Moment bounds for a tetrahedron of two-orbital ions with nine electrons

The cluster has eight orbitals and nine electrons, with model parameters in eV:
- ions A, C and D: orbitals a and b at ε = 0; U = 2, J = 0.3
- ion B: orbitals a and b at ε = 0; U = 2, J = 0.3
Each atom has Σ εᵢnᵢ + U Σ nᵢ↑nᵢ↓, plus Kanamori's (U − 5J/2)nᵢnⱼ − 2J Sᵢ·Sⱼ + J(c†ᵢ↑c†ᵢ↓cⱼ↓cⱼ↑ + h.c.) for each pair of its orbitals. The hopping −t Σσ (c†ᵢσ cⱼσ + h.c.) has t = 0.8 for A(a)–B(a), B(a)–C(a), C(a)–D(a), A(a)–D(a), A(a)–C(a) and B(a)–D(a); t = 0.4 for A(b)–B(b), B(b)–C(b), C(b)–D(b), A(b)–D(b), A(b)–C(b) and B(b)–D(b).

E(S) is this finite model's lowest energy with total spin S, measured from 7.8 eV, the rounded minimum without hopping. Do high-degree operators on single atoms or bilinears between atoms give the better lower bound?

Bounds are rounded outwards (lower ones down, upper ones up, after a tiny safety margin that can shift even round values). Gaps and percentages come from the printed numbers.

Writing n(s) for n electrons with spin s, the interacting atoms have these lowest energies at and near their fillings:
- A, B, C and D: 1(1/2) at 0; 2(0) at 1.7; 2(1) at 1.1; 3(1/2) at 4.5; 4(0) at 9

Without hopping, a lowest state has 2(1) on A, 2(1) on B, 2(1) on C and 3(1/2) on D, at 1.1 + 1.1 + 1.1 + 4.5. With it, numerical eigenvectors give E(1/2) ≤ −2.9817, E(3/2) ≤ −3.1290, E(5/2) ≤ −3.0899 and E(7/2) ≤ −2.3999. For certified lower bounds we minimize ⟨H⟩ over symmetric moments that make ⟨X†Y⟩ positive semidefinite for X and Y in one list for the whole cluster, in a state annihilated by Σnᵢ − 9, by the total Sᶻ − S and S⁺, and by operators that lead to an impossible sector. The list always has 1, c, c† and the bilinears within each atom.

One route adds the bilinears between atoms, which gives the D, Q and G conditions. The other makes each interacting atom's density matrix positive, and adds the spin-½ parts of its cubic operators c†cc and quintic ones c†c†ccc, with adjoints, in which just one orbital, a hopping one, appears an odd number of times. For example, with A's orbitals numbered in order, the commutator of c₁↑ with that atom's energy is 2n₁↓c₁↑ + 1.1n₂↑c₁↑ + 1.4n₂↓c₁↑ − 0.3S⁻₂c₁↓ + 0.3c†₁↓c₂↓c₂↑. Spin dressing adds Sᶻc↑ + S⁻c↓, with an ion's spin and another atom's hopping electron.

constraints | moments for each S | seconds | E(1/2) ≥ | E(3/2) ≥ | E(5/2) ≥ | gap/|E(3/2)|
atomic density matrices | 51, 51, 51 | 0.2 | −4.401 | −4.401 | −4.401 | 41%
those + cubic | 107, 107, 107 | 0.4 | −3.992 | −3.827 | −3.376 | 22%
those + cubic + quintic | 227, 227, 227 | 0.8 | −3.940 | −3.756 | −3.317 | 20%
DQG | 116, 116, 116 | 0.5 | −3.446 | −3.359 | −3.1274 | 7.4%
DQG + atomic density matrices | 121, 121, 121 | 1.1 | −3.446 | −3.359 | −3.1274 | 7.4%
both routes | 281, 281, 281 | 1.8 | −3.434 | −3.354 | −3.1261 | 7.2%
both + spin dressing | 355, 355, 355 | 2.4 | −3.368 | −3.334 | −3.1228 | 6.6%

For the quartet, which hopping takes down to −3.13 eV, the atomic route leaves 2.7 times the gap that DQG does. The trial states put the sextet 39.1 meV above the quartet, and the table proves at least 6.2 meV. These are some uncertified optimal moments for S = 3/2, each rounded on its own, where a hop is Σσ (c†c + h.c.).

mean of | first row | with cubic | DQG | last row | trial state, symmetrized
electrons in A(a) | 1.000 | 1.001 | 1.030 | 1.029 | 1.003
electrons in A(b) | 1.250 | 1.249 | 1.220 | 1.221 | 1.247
spin squared on A | 1.688 | 1.442 | 1.416 | 1.399 | 1.353
hop A(a)–B(a) | 0.667 | 0.649 | 0.593 | 0.601 | 0.609
hop A(b)–B(b) | 0.500 | 0.471 | 0.453 | 0.455 | 0.454
spin product of A and B | −0.250 | −0.168 | −0.160 | −0.154 | −0.139

Scaling every hopping changes the comparison as follows.

S | factor | E(S) ≤ | with cubic | gap | DQG | gap
1/2 | 0.25 | −0.4561 | −0.902 | 98% | −0.878 | 93%
1/2 | 0.5 | −1.1406 | −1.902 | 67% | −1.630 | 43%
1/2 | 2 | −7.5284 | −8.351 | 11% | −7.803 | 3.6%
1/2 | 4 | −17.8271 | −18.136 | 1.7% | −17.9164 | 0.50%
3/2 | 0.25 | −0.5301 | −0.841 | 59% | −0.839 | 58%
3/2 | 0.5 | −1.2349 | −1.763 | 43% | −1.552 | 26%
3/2 | 2 | −7.4784 | −8.249 | 10% | −7.639 | 2.1%
3/2 | 4 | −16.9507 | −17.646 | 4.1% | −17.0273 | 0.45%
5/2 | 0.25 | −0.5709 | −0.745 | 30% | −0.727 | 27%
5/2 | 0.5 | −1.2546 | −1.565 | 25% | −1.359 | 8.3%
5/2 | 2 | −7.2917 | −7.473 | 2.5% | −7.3054 | 0.19%
5/2 | 4 | −15.9838 | −16.0557 | 0.45% | −15.9900 | 0.039%